Sums of squares for a spin-½ chain with XIZ, ZIX, XZX, YZY and Z terms

Each site n ∈ ℤ has a spin ½, with Pauli matrices Xₙ, Yₙ, Zₙ, and

H = Σₙ [XₙZₙ₊₂ + ZₙXₙ₊₂ − 0.25 XₙZₙ₊₁Xₙ₊₂ − YₙZₙ₊₁Yₙ₊₂ − 2 Zₙ].

Bound the ground-state energy per site, e, by writing H as a constant plus squares.

Bounds are rounded outwards (lower ones down, upper ones up). Gaps come from the printed numbers.

Term by term, e ≥ −5.25. Anticommuting terms do better, with a term shared among its translates where that helps: (Z₁X₃ − 0.25X₁Z₂X₃ − Y₃Z₄Y₅ − 2Z₃)² = 6.0625 and (0.5X₁Z₃ + 0.5X₃Z₅)² = 0.5, so e ≥ −√6.0625 − √0.5 ≥ −3.170.

A square A†A has a nonnegative mean, and a Pauli string's lies in [−1, 1]. Write ≃ for equality once summed over translates.
A = 5 − 3Z₁ + 4X₁Z₃ has A†A = 50 − 30Z₁ + 40X₁Z₃.
B = 8 − 5Z₃ + 4Z₁X₃ − X₁Z₂X₃ − 4Y₃Z₄Y₅ has B†B = 122 − 80Z₃ + 64Z₁X₃ − 16X₁Z₂X₃ − 64Y₃Z₄Y₅ ≃ 122 − 80Z₁ + 64Z₁X₃ − 16X₁Z₂X₃ − 64Y₁Z₂Y₃.
The summand of H is then ≃ 0.025 A†A + 0.015625 B†B − 3.15625, so e ≥ −3.15625.

A better choice:
C = 11 + 4iY₁ − 4iY₃ − 7Z₃ + 5X₁Z₃ + 4X₃Z₅ − 2Y₃Z₄Y₅ has C†C = 247 − 70X₁ + 56X₃ − 154Z₃ − 40X₁X₃ + 110X₁Z₃ − 32Y₁Y₃ − 40Z₁Z₃ + 88X₃Z₅ + 32Z₃Z₅ − 44Y₃Z₄Y₅ − 16Z₃Z₄X₅ ≃ 247 − 14X₁ − 154Z₁ − 40X₁X₃ + 198X₁Z₃ − 32Y₁Y₃ − 8Z₁Z₃ − 44Y₁Z₂Y₃ − 16Z₁Z₂X₃.
D = 8 + iY₁ − 5Z₃ + X₁Z₃ + 4Z₁X₃ − 2X₁Z₂X₃ − 3Y₃Z₄Y₅ has D†D = 120 − 10X₁ − 80Z₃ + 8X₁X₃ + 16X₁Z₃ + 8Y₁Y₃ + 64Z₁X₃ − 2Z₁Z₃ − 32X₁Z₂X₃ + 4Z₁Z₂X₃ − 48Y₃Z₄Y₅ ≃ 120 − 10X₁ − 80Z₁ + 8X₁X₃ + 16X₁Z₃ + 8Y₁Y₃ + 64Z₁X₃ − 2Z₁Z₃ − 32X₁Z₂X₃ − 48Y₁Z₂Y₃ + 4Z₁Z₂X₃.
E = 11 + 2iY₁ + X₃ − 2iY₃ − 8Z₃ + 2X₁Z₃ + 4Z₁X₃ − 4Y₃Z₄Y₅ has E†E = 230 − 32X₁ + 8Z₁ + 54X₃ − 172Z₃ + 8X₁X₃ + 44X₁Z₃ + 8Y₁Y₃ + 88Z₁X₃ + 8Z₁Z₃ − 88Y₃Z₄Y₅ ≃ 230 + 22X₁ − 164Z₁ + 8X₁X₃ + 44X₁Z₃ + 8Y₁Y₃ + 88Z₁X₃ + 8Z₁Z₃ − 88Y₁Z₂Y₃.
The summand of H is then ≃ 0.00307 C†C + 0.0078 D†D + 0.0055 E†E − 2.95929 − 0.00002 X₁ − 0.00122 Z₁ + 0.0164 X₁X₃ + 0.02534 X₁Z₃ − 0.00816 Y₁Y₃ + 0.0168 Z₁X₃ − 0.00384 Z₁Z₃ − 0.0004 X₁Z₂X₃ − 0.00652 Y₁Z₂Y₃ + 0.01792 Z₁Z₂X₃, so e ≥ −3.05591, after subtracting the sizes of the leftover strings.

Matrix-product states of bond dimension χ give e ≤ −2.779 (χ = 2), −2.8925 (χ = 4) and −2.8935 (χ = 8 to 32). From its unrounded means, the best has ⟨C†C⟩ = 7.1, ⟨D†D⟩ = 5.72 and ⟨E†E⟩ = 6.4. With their weights these contribute 0.022 + 0.045 + 0.035 = 0.102 to its excess of about 0.162 over −3.05591, and the leftover strings the rest. The best product state found has −2.6545, which puts the correlation energy at about 0.2390. Gaps to −2.8935 below are fractions of that.

A semidefinite program finds the best squares built from all strings, of limited length, in a window of sites, with leftover terms of H bounded by their size:

most factors | most sites spanned | window | strings | e ≥ | gap | time
1 | 1 | 4 | 13 | −4.079 | 496% | 0.02 s
1 | 1 | 12 | 37 | −3.986 | 457% | 0.03 s
2 | 2 | 4 | 40 | −3.242 | 146% | 0.03 s
2 | 2 | 10 | 112 | −3.031 | 58% | 0.4 s
2 | 3 | 6 | 100 | −2.917 | 9.8% | 0.2 s
3 | 3 | 4 | 112 | −3.242 | 146% | 0.1 s
3 | 3 | 6 | 208 | −2.910 | 6.9% | 3 s
2 | 3 | 10 | 184 | −2.9004 | 2.9% | 3 s

So −2.9004 ≤ e ≤ −2.8935. The lower bound comes from the row (2, 3, 10), by a separate certificate that is not printed. The row (2, 3, 6) falls from −2.917 to −2.925 when the squares may not use Yₙ anywhere, −2.924 without Xₙ, −2.922 without XₙXₙ₊₂, −2.920 without Zₙ, −2.920 without ZₙYₙ₊₁, −2.920 without YₙZₙ₊₁, −2.919 without ZₙZₙ₊₂ and −2.918 without ZₙYₙ₊₂. Other strings, which it uses no more than these, were not tested.

uncertified mean | best row's optimum | trial state
XₙZₙ₊₂ | −0.547 | −0.544
ZₙXₙ₊₂ | −0.547 | −0.544
XₙZₙ₊₁Xₙ₊₂ | 0.068 | 0.072
YₙZₙ₊₁Yₙ₊₂ | 0.271 | 0.251
Zₙ | 0.759 | 0.768
Xₙ | −0.495 | −0.502
XₙXₙ₊₂ | 0.104 | 0.108
YₙYₙ₊₂ | 0.269 | 0.260
ZₙZₙ₊₂ | 0.540 | 0.552